Free energy of the five-state Potts model with couplings of both signs on the square lattice with second neighbours

The infinite square lattice with second neighbours has a site at each integer (x,y). Sites that differ by (1,0) or (0,1) share a bond of type 1, and those that differ by (1,−1) or (1,1) share a bond of type 2. Each site has one of the colours a, b, c, d, e, and δᵢⱼ is 1 for equal colours and 0 otherwise. The Boltzmann weight has a factor (1/2)^δᵢⱼ for each bond of type 1 and (5/2)^δᵢⱼ for each bond of type 2. Bound κ = lim Z^(1/N), where Z sums these weights on a rectangle of N sites with free boundaries. The free energy per site is −kT ln κ.

Bounds are rounded outwards (lower ones down, upper ones up). Gaps and percentages come from the printed numbers.

Let λₙ and μₙ be the growth factors of Z per row on an open strip and on a cylinder, with rows of n sites. Building Z column by column instead uses a matrix S that is symmetric, because the weights are mirror symmetric. Rayleigh's principle for S, with half of a strip as trial vector, gives κ^(n−m) ≥ λₙ/λₘ for odd m < n, and tr Sⁿ gives κⁿ ≤ μₙ for even n (Calkin–Wilf).

Each growth factor is the top eigenvalue of a transfer matrix T. Rows equivalent under spatial symmetry or any permutation of the states form one class. Entry (i, j) sums the weights of all rows of class j that can follow one of class i.

Strip of 1, on a alone: λ₁ = 9/2.
Strip of 2, on aa, ab: 32T = [89 704; 88 976], so λ₂ = (1065 + 3√114953)/64 ≈ 32.533.
Cylinder of 2, joined both ways round, on aa, ab: 256T = [881 9472; 592 21968], so μ₂ = (22849 + √467091265)/512 ≈ 86.838.
Strip of 3, on aaa, aab, aba, abc: 512T = [1137 16704 15744 46848; 1044 16584 18720 52800; 984 18720 43488 94848; 976 17600 31616 67520] maps (17, 19, 35, 26) to (2105793, 2360844, 4360536, 3213072), so 3213072/26 ≤ 512λ₃ ≤ 4360536/35. Numerically, λ₃ ≈ 242.17.
Cylinder of 3, on aaa, aab, abc: 4096T = [17673 390528 559104; 8136 451776 850944; 5824 425472 830464] maps (39, 53, 51) to (49901535, 67659576, 65130816), so 67659576/53 ≤ 4096μ₃ ≤ 49901535/39. Numerically, μ₃ ≈ 311.75.

Each eigenvalue lies between a Rayleigh quotient and the largest ratio (Tv)ᵢ/vᵢ of a positive vector (Collatz–Wielandt), and what follows uses those enclosures unrounded, or the exact values. The table takes the best m, and gives the least gap so far in ln κ over the estimated entropy, Δ ≈ 0.98 per site. The time at n = 5 includes finding μ₅.
n | m | κ ≥ | κ ≤ | gap/Δ | time
2 | 1 | 7.2296 | 9.3188 | 26% | <0.01 s
3 | 1 | 7.3358 | – | 24% | <0.01 s
4 | 3 | 7.4997 | 7.9084 | 5.4% | 0.01 s
5 | 3 | 7.5096 | – | 5.3% | 0.08 s
6 | 5 | 7.5278 | 7.6674 | 1.9% | 0.6 s
7 | 5 | 7.5297 | – | 1.8% | 0.6 s
8 | 7 | 7.5335 | 7.5925 | 0.80% | 22 s

Parity matters here: μ₃^(1/3) = 6.781 is below κ.

Altogether 2.0193 ≤ ln κ ≤ 2.0272. Averaging each interaction independently, like Pauling, gives κ ≈ 5 × (9/10)² × 169/100 = 6.8445, whose logarithm lies 9.8% of Δ below the lower bound.